²⁶Mg in the p1/2–s1/2–d5/2 shell model with a Gaussian force

²⁶Mg is modelled as six protons and eight neutrons outside an inert ¹²C core, in the finite basis of the orbits 0p1/2, 1s1/2 and 0d5/2 at ε = 0, 3.1 and 3.9 MeV. They interact only through the force v exp(−r₁₂²/(0.6 b)²), for oscillator orbitals of length b, with v = −72, −48, 0 and 0 MeV in triplet-even, singlet-even, triplet-odd and singlet-odd states. Bound the ground-state energy E, the lowest of 1,270 levels.

Bounds are rounded outwards (lower ones down, upper ones up). Gaps come from the printed numbers, and each set of other percentages is rounded to sum to 100%, counting any unlisted rest.

Diagonal elements of the interaction V, in MeV:
p1/2–p1/2, J = 0, 1: −1.00, −1.79
p1/2–s1/2, J = 0, 1: −1.97, −1.32 (T = 0) and 0, −0.44 (T = 1)
p1/2–d5/2, J = 2, 3: −2.09, −1.46 (T = 0) and −0.01, −0.72 (T = 1)
s1/2–s1/2, J = 0, 1: −1.35, −2.02
s1/2–d5/2, J = 2, 3: −0.57, −1.43 (T = 0) and −0.57, 0 (T = 1)
d5/2–d5/2, J = 0…5: −1.64, −1.37, −0.44, −0.88, −0.22, −1.63
Between J = 0 pairs in p1/2, s1/2, d5/2, V ≈ [−1.00, −0.37, −1.09; −0.37, −1.35, −0.53; −1.09, −0.53, −1.64].

Average over all determinants of protons (p1/2)² (s1/2)² (d5/2)², neutrons (p1/2)² (s1/2)² (d5/2)⁴. Pair counts times means of the unrounded V, isospin 0 then 1, are 3·(−1.7926) + 3·(−1.0012) for p1/2–p1/2, 4·(−1.4804) + 12·(−0.3290) for p1/2–s1/2, 6·(−1.7231) + 18·(−0.4240) for p1/2–d5/2, 3·(−2.0197) + 3·(−1.3465) for s1/2–s1/2, 6·(−1.0731) + 18·(−0.2385) for s1/2–d5/2 and (14/3)·(−1.3435) + (31/3)·(−0.3852) for d5/2–d5/2. With Σε = 35.8, this centroid gives E ≤ −31.50.

H is the sum over 91 pairs of V + (ε₁ + ε₂)/13, whose lowest eigenvalues, with their (J, T), are at least −2.491 (1⁺, 0), −2.382 (0⁺, 1), −1.787 (2⁻, 0), −1.736 (0⁻, 0), −1.449 (1⁺, 0), −1.369 (3⁺, 0), −1.164 (3⁻, 0), −1.078 (1⁻, 0) and −1.035 (5⁺, 0). So E ≥ 91·(−2.491) ≥ −226.69. By Yang's bound one pair state holds at most 14·8/(2·20) = 14/5 pairs, so filling the multiplets gives E ≥ (42/5)·(−2.491) + (42/5)·(−2.382) + 14·(−1.787) + (14/5)·(−1.736) + (42/5)·(−1.449) + (98/5)·(−1.369) + (98/5)·(−1.164) + (42/5)·(−1.078) + (7/5)·(−1.035) ≥ −143.14.

Minimizing ⟨H⟩ over two-body density matrices that obey necessary conditions gives a lower bound. Coupled to good angular momentum, the matrix has 30 entries, with ⟨T²⟩ ≥ 2. D, Q and G require ⟨O†O⟩ ≥ 0 for O = aa, a†a† and a†a, and T1 and T2 require ⟨O†O + OO†⟩ ≥ 0 for a†a†a† and a†a†a, in blocks labelled by the rank, parity and isospin of O. Where a row's optimum clearly violates a block not yet imposed, one is named. The last row gives up isospin averaging, to fix exactly Z = 6 valence protons.
conditions | blocks, largest size | E ≥ | gap | violated eigenvalue | time
D | 16, 3 | −219.64 | 4176% | G(1⁺, 0): −8.8 | 20 ms
DQ | 32, 3 | −54.58 | 425% | G(1⁺, 0): −1.5 | 30 ms
DG | 36, 3 | −40.65 | 108% | Q(3⁺, 0): −0.26 | 40 ms
DQG | 52, 3 | −37.88 | 45% | T2(3/2⁺, 1/2): −0.11 | 40 ms
+T1 | 75, 8 | −37.88 | 45% | T2(3/2⁺, 1/2): −0.11 | 90 ms
+T2 | 102, 24 | −36.36 | 10% | – | 0.2 s
+sharp Z | 110, 48 | −36.08 | 4.1% | – | 0.9 s
From above, Hartree–Fock (90 ms) gives −34.16 and diagonalization in the better parity sector (628 states, 80 ms) gives −35.90. So −36.08 ≤ E ≤ −35.90 MeV, with the lower bound from the +sharp Z row, whose own certificate isn't printed. Gaps to that upper bound are shares of 4.40 MeV, the trial state's gain below the centroid.

In the trial state, the DQG certificate's squares make up its gap of 1.98 MeV (G 55%, Q 45%). Of its 20 G blocks, these matter most. Listed, from unrounded values, are the lowest eigenvalue at the DQ optimum, the MeV lost if the block is dropped, its squares' value in the trial state, and the main transitions in its leading square.
block | eigenvalue | loss | value | transitions
(1⁺, 0) | −1.53 | 1.8 | 0.06 | 79% p1/2→p1/2, 18% d5/2→d5/2
(3⁺, 0) | −1.53 | 1.3 | 0.30 | 60% d5/2→d5/2, 27% d5/2→s1/2, 13% s1/2→d5/2
(1⁺, 1) | −0.26 | 0.24 | 0.45 | 51% p1/2→p1/2, 34% s1/2→s1/2, 15% d5/2→d5/2
(2⁺, 0) | −1.21 | 0.086 | 0.04 | 62% d5/2→s1/2, 38% s1/2→d5/2
(3⁻, 0) | −0.79 | 0.079 | 0.04 | 95% d5/2→p1/2, 5% p1/2→d5/2
(5⁺, 0) | −1.53 | 0.063 | 0.11 | 100% d5/2→d5/2
(1⁻, 0) | −0.64 | 0.032 | 0.03 | 94% s1/2→p1/2, 6% p1/2→s1/2
(0⁻, 1) | −0.10 | 0.018 | 0.04 | 94% s1/2→p1/2, 6% p1/2→s1/2

The orbits' occupations (uncertified), and the number of pairs in the fullest J = 0 isotriplet, with I the total spin:
optimum | p1/2 | s1/2 | d5/2 | pairs | ⟨I²⟩
DQ | 3.56 | 3.03 | 7.41 | 15.98 | −164.9
DQG | 3.94 | 3.05 | 7.01 | 3.59 | 0.0
+T1 | 3.94 | 3.05 | 7.01 | 3.59 | 0.0
+T2 | 3.95 | 3.54 | 6.51 | 3.11 | 0.7
Hartree–Fock | 4.00 | 3.64 | 6.36 | 3.00 | 13.7
diagonalization | 3.96 | 3.63 | 6.42 | 3.10 | 0.0

With ⟨H⟩ ≤ −35.9 added, the last rung proves that the lowest state has, on average, 3.86 to 4.00 nucleons in p1/2, 3.12 to 3.89 in s1/2 and 6.15 to 6.93 in d5/2. So s1/2 holds at least 0.11 fewer than the 4 of simple filling.